Magnetization steps of spins 1/2 on a tube of 4 stacked squares

All 16 sites have spin s = 1/2. H = Σ J Sᵢ·Sⱼ over 28 bonds:
J = 1 on 1–2, 1–4, 1–5, 2–3, 2–6, 3–4, 3–7, 4–8, 5–6, 5–8, 5–9, 6–7, 6–10, 7–8, 7–11, 8–12, 9–10, 9–12, 9–13, 10–11, 10–14, 11–12, 11–15, 12–16, 13–14, 13–16, 14–15, 15–16
Bound the lowest energy E(S) of each total spin. With M the total Sᶻ, which M are provably the ground state's in H − hM?

Bounds on E(S) are rounded outwards (lower ones down, upper ones up), and the largest ε is rounded up. Gaps, steps and percentages come from the printed numbers.

The polarized state has E(8) = 28×0.25 = 7. A magnon Σ uᵢS⁻ᵢ lowers this by ε if εuᵢ = Σⱼ J sⱼ(uᵢ − uⱼ). Here Σⱼ J sⱼ is 1.5 on {1,2,3,4,13,14,15,16} and 2 on {5…12}, which leads to ε(ε − 1)³(ε − 2)³(ε − 3)(ε² − 2ε + 1/2)(ε² − 4ε + 7/2)²(ε² − 6ε + 17/2) = 0. The largest ε is the top root of ε² − 6ε + 17/2, just under 3.7072. Magnons are bosons whose hard cores and SᶻSᶻ repulsion (J > 0) only raise the energy, so E(8 − k) ≥ 7 − 3.7072k, and ε is the saturation field.

For S = 4, split H − 2M into solvable pieces and their symmetry images, whose minima add up to a lower bound. S(A) sums the spins on the sites A, and a ⊗ b → c gives the sizes of two spins and of their sum. M′ is a piece's own M:
  0.5 S(1,3)·S(2,4) − M′ is least at 1 ⊗ 1 → 1: 0.5×(−1) − 1×1 = −1.5; likewise S(13,15)·S(14,16)
  0.5 S(1,6)·S(2,5) − 0.5M′ is least at 1 ⊗ 1 → 0: 0.5×(−2) − 0.5×0 = −1 [8 images]
  0.5 S(5,10)·S(6,9) − 0.5M′ is least at 1 ⊗ 1 → 0: 0.5×(−2) − 0.5×0 = −1; likewise S(5,12)·S(8,9), S(6,11)·S(7,10) and S(7,12)·S(8,11)
Bonds in several pieces get their full J: 2×0.5 = 1 on 1–2, 1–5, 5–6, 5–9 (and bonds equivalent by symmetry). The pieces' fields total 1 + 2×0.5 = 2 on 1, 2, 3, 4, 13, 14, 15, 16; 4×0.5 = 2 on 5…12. The sum is −2×1.5 − 8×1 − 4×1 = −15, so at M = S, E(S) ≥ −15 + 2S.

A moment bound minimizes ⟨H⟩ requiring only ⟨O†O⟩ ≥ 0 for spin polynomials O of a given degree (at degree 3, scalars and vectors on connected sites), and that S² acts as S(S+1) in the moments used. From degree 2 it also uses two facts about a sector's lowest state: ⟨[H, Sᵢ·Sⱼ×Sₖ]⟩ = 0, and ⟨[O, [H, O]]⟩ ≥ 0 for O = Σ c Sᵢ·Sⱼ. At S = 4 the sizes are 16 (<0.1 s), 448 (0.9 s) and 1726 (5 s) moments. Certified bounds on E(S), with the pieces retuned for each S:
S | multiplets | magnons ≥ | pieces ≥ | degree 1 ≥ | degree 2 ≥ | degree 3 ≥ | trial ≤
7 | 15 | 3.292 | 3.000 | −9.050 | 3.292 | 3.292 | 3.293
6 | 104 | −0.415 | −1.000 | −12.049 | −0.036 | 0.020 | 0.034
5 | 440 | −4.122 | −4.000 | −14.612 | −2.926 | −2.828 | −2.770
4 | 1260 | −7.829 | −7.000 | −16.745 | −5.388 | −5.273 | −5.192
3 | 2548 | −11.536 | −9.000 | −18.449 | −7.353 | −7.253 | −7.148
2 | 3640 | −15.244 | −10.600 | −19.725 | −8.837 | −8.752 | −8.650
1 | 3432 | −18.951 | −11.000 | −20.575 | −9.833 | −9.767 | −9.688
0 | 1430 | −22.658 | −11.000 | −21.001 | −10.322 | −10.279 | −10.264

Relative to the spectrum's width, about 7 + 10.264 = 17.264, the worst gaps to the trial energies are 72% for magnons (at S = 0), 11% for pieces (at S = 2), 71% for degree 1 (at S = 7), 1.2% for degree 2 (at S = 3) and 0.61% for degree 3 (at S = 3).

M = S is lowest wherever its trial energy − hS is below the lower bound − hS′ of every other spin S′. That proves these steps below saturation:
  M = 0 between h = 0 and −9.767 + 10.264 = 0.497
  M = 1 between h = −9.688 + 10.279 = 0.591 and −8.752 + 9.688 = 0.936
  M = 2 between h = −8.65 + 9.767 = 1.117 and −7.253 + 8.65 = 1.397
  M = 3 between h = −7.148 + 8.752 = 1.604 and −5.273 + 7.148 = 1.875
  M = 4 between h = −5.192 + 7.253 = 2.061 and −2.828 + 5.192 = 2.364
  M = 5 between h = −2.77 + 5.273 = 2.503 and 0.02 + 2.77 = 2.79
  M = 6 between h = 0.034 + 2.828 = 2.862 and 3.292 − 0.034 = 3.258
  M = 7 between h = 3.293 − 0.02 = 3.273 and 7 − 3.293 = 3.707
The widest of these, at M = 0, spans 13% of the saturation field. The graph is bipartite, so Lieb–Mattis gives S = 0 at h = 0 without any numerics.